An electron in a tetragonal nanocrystal with 32 facets

In nm, the crystal is cut out by x ≤ 5, x + y ≤ 8, x + z ≤ 7, x + 2z ≤ 11 and x + y + 2z ≤ 13, with their images under all sign changes and the exchange of x and y. Bound the lowest eigenvalue λ of the continuum −∇² with hard walls, and the confinement energy 38.1λ/m meV for an effective mass of m = 0.2 electron masses.

Bounds are rounded outwards (lower ones down, upper ones up). Gaps, percentages and energies in meV come from the printed bounds.

facet | copies | corners | area | distance from (0, 0, 0) | copies×area/distance
x = 5 | 4 | (5, −3, −2), (5, 3, −2), (5, 3, 2), (5, −3, 2) | 24 | 5 | 96/5
x + y = 8 | 4 | (5, 3, −2), (9/2, 7/2, −5/2), (7/2, 9/2, −5/2), (3, 5, −2), (3, 5, 2), (7/2, 9/2, 5/2), (9/2, 7/2, 5/2), (5, 3, 2) | 19√2/2 | 4√2 | 19/2
x + z = 7 | 8 | (9/2, −7/2, 5/2), (5, −3, 2), (5, 3, 2), (9/2, 7/2, 5/2), (3, 2, 4), (3, −2, 4) | 23√2/2 | 7√2/2 | 184/7
x + 2z = 11 | 8 | (2, −2, 9/2), (3, −2, 4), (3, 2, 4), (2, 2, 9/2), (0, 0, 11/2) | 4√5 | 11√5/5 | 160/11
x + y + 2z = 13 | 8 | (2, 2, 9/2), (3, 2, 4), (9/2, 7/2, 5/2), (7/2, 9/2, 5/2), (2, 3, 4) | 7√6/4 | 13√6/6 | 84/13

The volume is 160 + 304/3 + 644/3 + 352/3 + 182/3 = 654, and a ball of that volume has a lower level (Faber–Krahn), so λ ≥ 0.3403. A trial state that is constant on scaled copies of the surface gives λ ≤ π²Σ(area/distance)/(3×volume) ≈ π²×75.993/(3×654.00), at most 0.3823.

The section at height z or −z has the area S = 92 for 0 ≤ z ≤ 2, 124 − 8z − 4z² for 2 ≤ z ≤ 5/2, 194 − 56z + 4z² for 5/2 ≤ z ≤ 4, 322 − 104z + 8z² for 4 ≤ z ≤ 9/2 and 484 − 176z + 16z² for 9/2 ≤ z ≤ 11/2. By Faber–Krahn in the plane it costs at least V = (2.4048255…)²π/S, so the lowest level of −f″ + Vf is a lower bound. With each slab's least V, integrate −f″ + Vf = 0.31f downwards from f(11/2) = 0:

down to z | largest S | V ≥ | −f′/f
5.25 | 1.000 | 18.1 | 5.38
5 | 4.000 | 4.54 | 2.84
4.75 | 9.000 | 2.01 | 1.93
4.5 | 16.00 | 1.13 | 1.44
4.25 | 24.50 | 0.741 | 1.14
4 | 34.00 | 0.534 | 0.933
3.75 | 40.25 | 0.451 | 0.785
3.5 | 47.00 | 0.386 | 0.673
3.25 | 54.25 | 0.334 | 0.581
3 | 62.00 | 0.293 | 0.504
2.75 | 70.25 | 0.258 | 0.436
2.5 | 79.00 | 0.229 | 0.374
2.25 | 85.75 | 0.211 | 0.320
2 | 92.00 | 0.197 | 0.270
1.75 | 92.00 | 0.197 | 0.226
1.5 | 92.00 | 0.197 | 0.187
1.25 | 92.00 | 0.197 | 0.152
1 | 92.00 | 0.197 | 0.119
0.75 | 92.00 | 0.197 | 0.088
0.5 | 92.00 | 0.197 | 0.058
0.25 | 92.00 | 0.197 | 0.030
0 | 92.00 | 0.197 | 0.0013

With no node and f still growing at the middle, λ ≥ 0.31. Among states even under x → −x, y → −y and z → −z, Liu's Crouzeix–Raviart bound (11578 faces) puts the first two levels above 0.335 and 1.01. Given the second, Lehmann–Goerisch turns each Ritz upper bound into a lower one, here with polynomials on 148 tetrahedra:

degree | functions | lower | upper | gap/upper | time
2 | 193 | 0.3508 | 0.3550 | 1.2% | 40 ms
3 | 652 | 0.35220 | 0.35255 | 0.099% | 0.1 s
4 | 1550 | 0.352308 | 0.352396 | 0.025% | 0.2 s
6 | 5255 | 0.352341 | 0.352355 | 0.0040% | 1.7 s

With 0.352341 ≤ λ ≤ 0.352355, the energy is 67.1209 to 67.1237 meV, of which Faber–Krahn proves 97% and the slices 88%. The lowest level that is odd under x → −x lies in [0.69682, 0.69708], by the same method, so it is 65.620 to 65.673 meV higher. The lowest level that is odd under z → −z lies in [0.75844, 0.75873], by the same method, so it is 77.359 to 77.418 meV higher.